Order of two Bloch levels at k = (1/2, 1/2, 0) in a body-centred tetragonal lattice with space group I4̄

A particle in the infinite continuum has H = −∇² + V, with

V = −0.3 C₁ + 0.2 C₂ + 0.1 C₃
C₁ = cos x cos z + cos y cos z
C₂ = cos x sin z − cos y sin z
C₃ = cos(2x − y) sin z − cos(x + 2y) sin z

The coordinates are the phases bᵢ·r of the conventional cell's reciprocal basis, so ∇² = ∂x² + ∂y² + 0.75∂z², with energies in units of ħ²b₁²/2m. Reciprocal vectors G = (h, j, l) have integer entries with h + j + l even, and |G|² = h² + j² + 0.75l².

At Bloch vector k = (1/2, 1/2, 0), sector A is odd under (x, y, z) → (−x, −y, z). Sector B is even under (−x, −y, z). Bound their lowest levels, E_A and E_B, and Δ = E_B − E_A.

Bounds are rounded outwards (lower ones down, upper ones up). Percentages and bounds on Δ come from the printed numbers.

Term by term V ≥ −(0.3×2 + 0.2×2 + 0.1×2) = −1.2, and subdividing the cell proves V ≥ v = −0.601.

Sector A has symmetrized waves of kinetic energy 0.5, 1.25, 1.25, …, of which 22 are needed.

function | kinetic energy t | mean square
f₁ = sin(x/2 + y/2) | 0.5 | 1/2
f₂ = sin(x/2 − y/2) sin z | 1.25 | 1/4
f₃ = sin(3x/2 − y/2) | 2.5 | 1/2
f₄ = sin(x/2 − 3y/2) | 2.5 | 1/2
f₅ = sin(3x/2 + y/2) sin z | 3.25 | 1/4
f₆ = sin(3x/2 + y/2) cos z | 3.25 | 1/4
f₇ = sin(x/2 + 3y/2) sin z | 3.25 | 1/4
f₈ = sin(x/2 + 3y/2) cos z | 3.25 | 1/4
f₉ = sin(x/2 + y/2) cos 2z | 3.5 | 1/4
f₁₀ = sin(3x/2 + 3y/2) | 4.5 | 1/2
f₁₁ = sin(3x/2 − 3y/2) sin z | 5.25 | 1/4
f₁₂ = sin(3x/2 − y/2) sin 2z | 5.5 | 1/4
f₁₃ = sin(3x/2 − y/2) cos 2z | 5.5 | 1/4
f₁₄ = sin(x/2 − 3y/2) sin 2z | 5.5 | 1/4
f₁₅ = sin(x/2 − 3y/2) cos 2z | 5.5 | 1/4
f₁₆ = sin(x/2 + 5y/2) | 6.5 | 1/2
f₁₇ = sin(5x/2 − y/2) sin z | 7.25 | 1/4
f₁₈ = sin(3x/2 + 3y/2) cos 2z | 7.5 | 1/4
f₁₉ = sin(5x/2 − 3y/2) | 8.5 | 1/2
f₂₀ = sin(3x/2 + 5y/2) sin z | 9.25 | 1/4
f₂₁ = sin(x/2 + 5y/2) cos 2z | 9.5 | 1/4
f₂₂ = sin(5x/2 − 3y/2) cos 2z | 11.5 | 1/4

C₁f₁ = (1/2) f₆ + (1/2) f₈
C₂f₁ = −f₂ + (1/2) f₅ − (1/2) f₇
C₃f₁ = (1/2) f₇ − (1/2) f₁₁ + (1/2) f₁₇ − (1/2) f₂₀
Vf₁ = −0.2 f₂ + 0.1 f₅ − 0.15 f₆ − 0.05 f₇ − 0.15 f₈ − 0.05 f₁₁ + 0.05 f₁₇ − 0.05 f₂₀
C₁f₂ = (1/4) f₁₂ + (1/4) f₁₄
C₂f₂ = −(1/2) f₁ + (1/4) f₃ − (1/4) f₄ + (1/2) f₉ − (1/4) f₁₃ + (1/4) f₁₅
C₃f₂ = −(1/4) f₃ − (1/4) f₁₀ + (1/4) f₁₃ + (1/4) f₁₆ + (1/4) f₁₈ + (1/4) f₁₉ − (1/4) f₂₁ − (1/4) f₂₂
Vf₂ = −0.1 f₁ + 0.025 f₃ − 0.05 f₄ + 0.1 f₉ − 0.025 f₁₀ − 0.075 f₁₂ − 0.025 f₁₃ − 0.075 f₁₄ + 0.05 f₁₅ + 0.025 f₁₆ + 0.025 f₁₈ + 0.025 f₁₉ − 0.025 f₂₁ − 0.025 f₂₂

So f₁ has energy θ = 0.5, and squared couplings (after normalization) w₂ = 0.2²/2 = 0.02, w₅ = 0.1²/2 = 0.005, w₆ = 0.15²/2 = 0.01125, w₇ = 0.05²/2 = 0.00125, w₈ = 0.15²/2 = 0.01125, w₁₁ = 0.05²/2 = 0.00125, w₁₇ = 0.05²/2 = 0.00125 and w₂₀ = 0.05²/2 = 0.00125. Orthogonal to f₁ and f₂, H ≥ t + v ≥ 1.25 − 0.601 = 0.649. So E = 0.4604 is a lower bound if the Schur complement of H − E on f₁ and f₂ is nonnegative. Each other function lowers that by at most the product of its couplings over t + v − E, which leaves 1/2 × [[a, b], [b, c]], with
a = 0.0396 − 0.02875/2.1886 − 0.00125/4.1886 − 0.00125/6.1886 − 0.00125/8.1886 ≥ 0.02581
c = 0.3948 − 0.003125/1.4386 − 0.005/2.4386 − 0.000625/3.4386 − 0.0071875/4.4386 − 0.000625/5.4386 − 0.0003125/6.4386 − 0.000625/7.4386 − 0.0003125/8.4386 − 0.0003125/10.4386 ≥ 0.38846
b = −0.1
As a > 0 and ac ≥ b², E_A ≥ 0.4604. From above, f₁ + u f₂ has energy (0.5 − 0.2 u + 0.625 u²)/(1 + 0.5 u²), and u = 0.26 gives E_A ≤ 0.4743.

Sector B starts at t = 0.5, 1.25, 1.25, …, of which 19 are needed.

function | t | mean square
g₁ = cos(x/2 + y/2) | 0.5 | 1/2
g₂ = cos(x/2 − y/2) cos z | 1.25 | 1/4
g₃ = cos(3x/2 − y/2) | 2.5 | 1/2
g₄ = cos(x/2 − 3y/2) | 2.5 | 1/2
g₅ = cos(3x/2 + y/2) cos z | 3.25 | 1/4
g₆ = cos(3x/2 + y/2) sin z | 3.25 | 1/4
g₇ = cos(x/2 + 3y/2) cos z | 3.25 | 1/4
g₈ = cos(x/2 + 3y/2) sin z | 3.25 | 1/4
g₉ = cos(x/2 + y/2) cos 2z | 3.5 | 1/4
g₁₀ = cos(3x/2 − 3y/2) sin z | 5.25 | 1/4
g₁₁ = cos(3x/2 − y/2) cos 2z | 5.5 | 1/4
g₁₂ = cos(3x/2 − y/2) sin 2z | 5.5 | 1/4
g₁₃ = cos(x/2 − 3y/2) cos 2z | 5.5 | 1/4
g₁₄ = cos(x/2 − 3y/2) sin 2z | 5.5 | 1/4
g₁₅ = cos(5x/2 − y/2) sin z | 7.25 | 1/4
g₁₆ = cos(3x/2 + 3y/2) sin 2z | 7.5 | 1/4
g₁₇ = cos(3x/2 + 5y/2) sin z | 9.25 | 1/4
g₁₈ = cos(x/2 + 5y/2) sin 2z | 9.5 | 1/4
g₁₉ = cos(5x/2 − 3y/2) sin 2z | 11.5 | 1/4

C₁g₁ = g₂ + (1/2) g₅ + (1/2) g₇
C₂g₁ = (1/2) g₆ − (1/2) g₈
C₃g₁ = −(1/2) g₈ + (1/2) g₁₀ + (1/2) g₁₅ − (1/2) g₁₇
Vg₁ = −0.3 g₂ − 0.15 g₅ + 0.1 g₆ − 0.15 g₇ − 0.15 g₈ + 0.05 g₁₀ + 0.05 g₁₅ − 0.05 g₁₇
C₁g₂ = (1/2) g₁ + (1/4) g₃ + (1/4) g₄ + (1/2) g₉ + (1/4) g₁₁ + (1/4) g₁₃
C₂g₂ = (1/4) g₁₂ − (1/4) g₁₄
C₃g₂ = (1/4) g₁₂ − (1/4) g₁₆ − (1/4) g₁₈ + (1/4) g₁₉
Vg₂ = −0.15 g₁ − 0.075 g₃ − 0.075 g₄ − 0.15 g₉ − 0.075 g₁₁ + 0.075 g₁₂ − 0.075 g₁₃ − 0.05 g₁₄ − 0.025 g₁₆ − 0.025 g₁₈ + 0.025 g₁₉

Here θ = 0.5, and w₂ = 0.3²/2 = 0.045, w₅ = 0.15²/2 = 0.01125, w₆ = 0.1²/2 = 0.005, w₇ = 0.15²/2 = 0.01125, w₈ = 0.15²/2 = 0.01125, w₁₀ = 0.05²/2 = 0.00125, w₁₅ = 0.05²/2 = 0.00125 and w₁₇ = 0.05²/2 = 0.00125. Keeping g₁ and g₂, with E = 0.425 below 1.25 − 0.601:
a = 0.075 − 0.03875/2.224 − 0.00125/4.224 − 0.00125/6.224 − 0.00125/8.224 ≥ 0.0569
c = 0.4125 − 0.01125/1.474 − 0.01125/2.474 − 0.0096875/4.474 − 0.0003125/6.474 − 0.0003125/8.474 − 0.0003125/10.474 ≥ 0.398
b = −0.15
As a > 0 and ac ≥ b², E_B ≥ 0.425. From above, g₁ + u g₂ has energy (0.5 − 0.3 u + 0.625 u²)/(1 + 0.5 u²), and u = 0.37 gives E_B ≤ 0.445.

So far −0.0493 ≤ Δ ≤ −0.0154, which already puts B lower. Now let P project on a sector's n functions of least kinetic energy, listed above or not. Ritz's upper bound ignores the rest. Schur's lower bound keeps the couplings to them, but lowers V to −0.601 among them. Aronszajn's lowers W = V + 0.601 ≥ 0 to WP(PWP)⁻¹PW, and also bounds the second level, which Temple's inequality needs.

sector | n | Ritz (upper) | Schur | Aronszajn | Temple | (upper − best lower)/splitting | time
A | 1 | 0.500 | 0.404 | 0.415 | 0.147 | 248% | 8 ms
A | 3 | 0.475 | 0.460 | 0.460 | 0.429 | 44% | 6 ms
A | 9 | 0.46419 | 0.46328 | 0.46329 | 0.45796 | 2.6% | 9 ms
A | 20 | 0.46372 | 0.46334 | 0.46335 | 0.46031 | 1.1% | 12 ms
A | 44 | 0.4633793 | 0.4633756 | 0.4633756 | 0.4633272 | 0.011% | 20 ms
A | 107 | 0.46337587 | 0.46337585 | 0.46337585 | 0.46337568 | 5.8×10⁻⁵% | 56 ms
B | 1 | 0.50 | 0.33 | 0.36 | −0.09 | 408% | 5 ms
B | 3 | 0.445 | 0.425 | 0.426 | 0.386 | 55% | 5 ms
B | 9 | 0.4306 | 0.4288 | 0.4288 | 0.4214 | 5.2% | 6 ms
B | 20 | 0.42941 | 0.42902 | 0.42903 | 0.42598 | 1.1% | 8 ms
B | 44 | 0.4290629 | 0.4290561 | 0.4290561 | 0.4289703 | 0.020% | 13 ms
B | 107 | 0.42905649 | 0.42905647 | 0.42905647 | 0.42905626 | 5.8×10⁻⁵% | 36 ms

Hence −0.03431940 ≤ Δ ≤ −0.03431936, and B is lower. Among all the levels at this k (uncertified), E_A is band 2 and E_B is band 1.

First-order perturbation theory gives Δ = 0, missing the splitting. Second order gives 0.5 − 0.02/0.75 − 0.02875/2.75 − 0.00125/4.75 − 0.00125/6.75 − 0.00125/8.75 ≈ 0.46229 for A, which is provably too low, by about 3.2% of |Δ|. For B it gives 0.5 − 0.045/0.75 − 0.03875/2.75 − 0.00125/4.75 − 0.00125/6.75 − 0.00125/8.75 ≈ 0.42532, which is provably too low, by about 11% of |Δ|.

Against E_B ≈ 0.429056, at n = 9 the Ritz value, 0.430505, is 0.001449 too high and the Schur bound, 0.428813, is 0.000243 too low. The omitted part of the state has mean kinetic energy 4.8 and mean potential 0.002 (uncertified), where the bound assumes −0.601. Giving every omitted function the least of their kinetic energies, 3.5, makes the Schur bound 0.427577, which multiplies its error by 6.1. Using the floor −1.2 instead makes the Schur bound 0.428459, which multiplies its error by 2.5.